Cutting a C₂₄H₁₆ dication with five hexagons into fragments: lower bounds in the Hubbard model

The neutral parent is C₂₄H₁₆, with the SMILES C=C1C=CC2=C3C(=CC4=CC=CC(C5=CC=CC=C5)=C42)C=CC=C13. Its 24 carbons, numbered in that order, have one π orbital each, and the 28 bonds are 1–2–…–19, 21–22–23–24, 2–24, 5–20, 6–24, 7–21, 9–20, 13–20 and 14–19. The Hamiltonian is H = −t Σ hᵢⱼ + U Σ nᵢ↑nᵢ↓, where hᵢⱼ = Σσ (c†ᵢσ cⱼσ + h.c.) hops along a bond. Here t = 1 and U = 2, so energies are in units of t.

We bound E₀, the lowest energy of this finite lattice model with 22 π electrons, using interacting pieces of at most six atoms.

Bounds are rounded outwards (lower ones down, upper ones up, after a tiny safety margin that can shift even round values), unless marked “about”. Gaps and percentages come from the printed numbers.

From above, the best determinant found, which breaks spin symmetry with |n↑ − n↓| up to 0.30, gives −22.509 and a matrix-product state of bond dimension 300 gives E₀ ≤ −23.939, with a hopping energy of −31.2. For a lower bound, put xᵢ = nᵢ − 1 and qᵢ = xᵢ²/2. Since Σxᵢ = −2, the on-site terms equal 2Σqᵢ − 2, and any multiple μ(Σxᵢ + 2) can be subtracted. If H is cut into pieces, E₀ is at least the sum of their lowest eigenvalues, each taken over all electron numbers N and spins S (Anderson's bound).

Start with the bonds. Each term is shared equally among those of the 28 pieces that contain it. Here μ = −2.4, which leaves a constant of 2.8. Like pieces share a row.

piece | how many | N, S | energy ≥
−h₁₂ + 2q₁ + (2/3)q₂ + 2.4x₁ + 0.8x₂ | 1 | 1, 1/2 | −2.037
−h₂₃ + (2/3)q₂ + q₃ + 0.8x₂ + 1.2x₃ | 10 | 2, 0 | −1.653
−h₂,₂₄ + (2/3)(q₂ + q₂₄) + 0.8(x₂ + x₂₄) | 8 | 2, 0 | −1.695
−h₃₄ + q₃ + q₄ + 1.2(x₃ + x₄) | 9 | 1, 1/2 | −1.701

So E₀ ≥ 2.8 − 2.037 − 10×1.653 − 8×1.695 − 9×1.701 = −44.636. The pieces' ground states disagree: ⟨q₂⟩ is 0.144 in {1, 2} but 0.209 in {2, 24} (the symmetry-averaged trial state has 0.201). Moving a little of a term to the piece where it contributes the higher energy raises the sum.

The next table tunes the shares, then adds a free-electron piece that spans the whole graph (its minimum is −Σ|one-electron levels|), and then lets overlapping pieces trade terms Sᵢ·Sⱼ, xᵢxⱼ and longer hops that cancel in the sum. Each entry has its own tuned μ. A piece that lies inside a larger one is dropped. A linking piece is a bond that those rings miss, with its neighbours if that makes at most six.

pieces | how many | atoms in each | equal | tuned | free piece | trades | gap/hopping energy | seconds
bonds | 28 | 2 | −43.65 | −43.40 | −30.35 | −30.35 | 21% | 6.0
stars (an atom and its neighbours) | 23 | 3–4 | −28.98 | −27.36 | −26.99 | −26.49 | 8.2% | 12
connected triples | 41 | 3 | −32.09 | −31.14 | −28.05 | −27.49 | 11% | 20
hexagons with linking pieces | 7 | 4–6 | −27.82 | −26.95 | −26.02 | −25.65 | 5.5% | 32
connected sets of four | 70 | 4 | −32.24 | −26.89 | −26.61 | −25.84 | 6.1% | 190
bonds with all their neighbours | 27 | 4–6 | −29.14 | −26.61 | −26.35 | −25.22 | 4.1% | 130

For the bonds with all their neighbours, the three steps remove 49%, 5% and 22% of the equal shares' gap. Without the free piece, the tuned bonds do worse than simply dropping U, which gives about −32.69.

Here is a whole certificate on the hexagons with linking pieces, with the shares from the column “free piece” rounded. Here μ = −0.8, which leaves a constant of −0.4. A piece's slack is its mean in the trial state less its bound.

piece | copies | N, S | energy ≥ | slack
−0.8h₁₂ − 0.5h₂₃ − 0.45h₂,₂₄ + 2q₁ + 1.7q₂ + 0.2q₃ + 0.1q₂₄ + 0.75x₁ + 0.5x₂ | 1 | 3, 1/2 | −1.481 | 0.099
−0.3h₂₃ − 0.15h₂,₂₄ − 0.8h₃₄ − 0.5h₄₅ − 0.2h₅₆ − 0.1h₆,₂₄ + 0.3q₂ + 1.8q₃ + 2q₄ + 1.3q₅ + 0.45q₆ + 0.35q₂₄ + 0.15(x₂ + x₆ + x₂₄) + 0.7(x₃ + x₄) + 0.35x₅ | 1 | 5, 1/2 | −1.625 | 0.279
−0.15h₅₆ − 0.2(h₅,₂₀ + h₆₇ + h₉,₂₀) − 0.4(h₇₈ + h₈₉) + 0.7q₅ + 0.5q₆ + 0.75(q₇ + q₂₀) + 2q₈ + 0.85q₉ + 0.25(x₅ + x₇ + x₉ + x₂₀) + 0.15x₆ + 0.7x₈ | 1 | 6, 0 | −1.072 | 0.367
−0.3h₆₇ − 0.4h₆,₂₄ − 0.55h₇,₂₁ − 0.9h₂₁,₂₂ − 0.95h₂₂,₂₃ − 0.65h₂₃,₂₄ + 1.05q₆ + 1.25q₇ + 2(q₂₁ + q₂₂ + q₂₃) + 1.55q₂₄ + 0.4x₆ + 0.45x₇ + 0.8x₂₁ + 0.75(x₂₂ + x₂₃) + 0.55x₂₄ | 1 | 5, 1/2 | −3.045 | 0.293
−0.5h₉,₁₀ − 0.3(h₉,₂₀ + h₁₃,₂₀) − 0.85h₁₀,₁₁ − 0.9h₁₁,₁₂ − 0.45h₁₂,₁₃ + 1.15q₉ + 2(q₁₀ + q₁₁) + 1.85q₁₂ + 0.7q₁₃ + q₂₀ + 0.4(x₉ + x₁₃) + 0.75x₁₀ + 0.7(x₁₁ + x₁₂) + 0.3x₂₀ | 1 | 5, 1/2 | −2.675 | 0.237
−0.25(h₁₂,₁₃ + h₁₃,₂₀ + h₁₄,₁₅ + h₁₄,₁₉) − 0.55h₁₃,₁₄ + 0.15q₁₂ + 1.3q₁₃ + 1.15q₁₄ + 0.05(q₁₅ + q₁₉) + 0.25q₂₀ + 0.05(x₁₂ + x₂₀) + 0.25x₁₃ + 0.15x₁₄ | 1 | 6, 0 | −1.206 | 0.203
−0.6(h₁₄,₁₅ + h₁₄,₁₉) − 0.95(h₁₅,₁₆ + h₁₆,₁₇ + h₁₇,₁₈ + h₁₈,₁₉) + 0.85q₁₄ + 1.95(q₁₅ + q₁₉) + 2(q₁₆ + q₁₇ + q₁₈) + 0.55x₁₄ + 0.75(x₁₅ + x₁₆ + x₁₈ + x₁₉) + 0.8x₁₇ | 1 | 6, 0 | −4.397 | 0.098
−0.2(h₁₂ + h₂₃ + h₃₄) − 0.4h₂,₂₄ − 0.5(h₄₅ + h₆₇ + h₆,₂₄ + h₉,₁₀ + h₉,₂₀) − 0.65h₅₆ − 0.8h₅,₂₀ − 0.6(h₇₈ + h₈₉) − 0.45(h₇,₂₁ + h₁₃,₁₄ + h₁₃,₂₀) − 0.15(h₁₀,₁₁ + h₁₄,₁₅ + h₁₄,₁₉) − 0.1(h₁₁,₁₂ + h₂₁,₂₂) − 0.3h₁₂,₁₃ − 0.05(h₁₅,₁₆ + h₁₆,₁₇ + h₁₇,₁₈ + h₁₈,₁₉ + h₂₂,₂₃) − 0.35h₂₃,₂₄ + 0.05(x₁ + x₁₀ + x₁₂ + x₁₅ + x₁₆ + x₁₈ + x₁₉ + x₂₂ + x₂₃) + 0.15(x₂ + x₉ + x₁₃) + 0.1(x₃ + x₄ + x₆ + x₇ + x₈ + x₁₁ + x₁₄ + x₂₄) + 0.2(x₅ + x₂₀) | 1 | free | −10.215 | 0.600

So E₀ ≥ −0.4 − 1.481 − 1.625 − 1.072 − 3.045 − 2.675 − 1.206 − 4.397 − 10.215 = −26.116. The slacks add up to 2.176, which is this certificate's gap up to rounding, and 28% of that lies in the free piece. The best entry in the table of all the cuts gives −25.22 ≤ E₀ ≤ −23.939.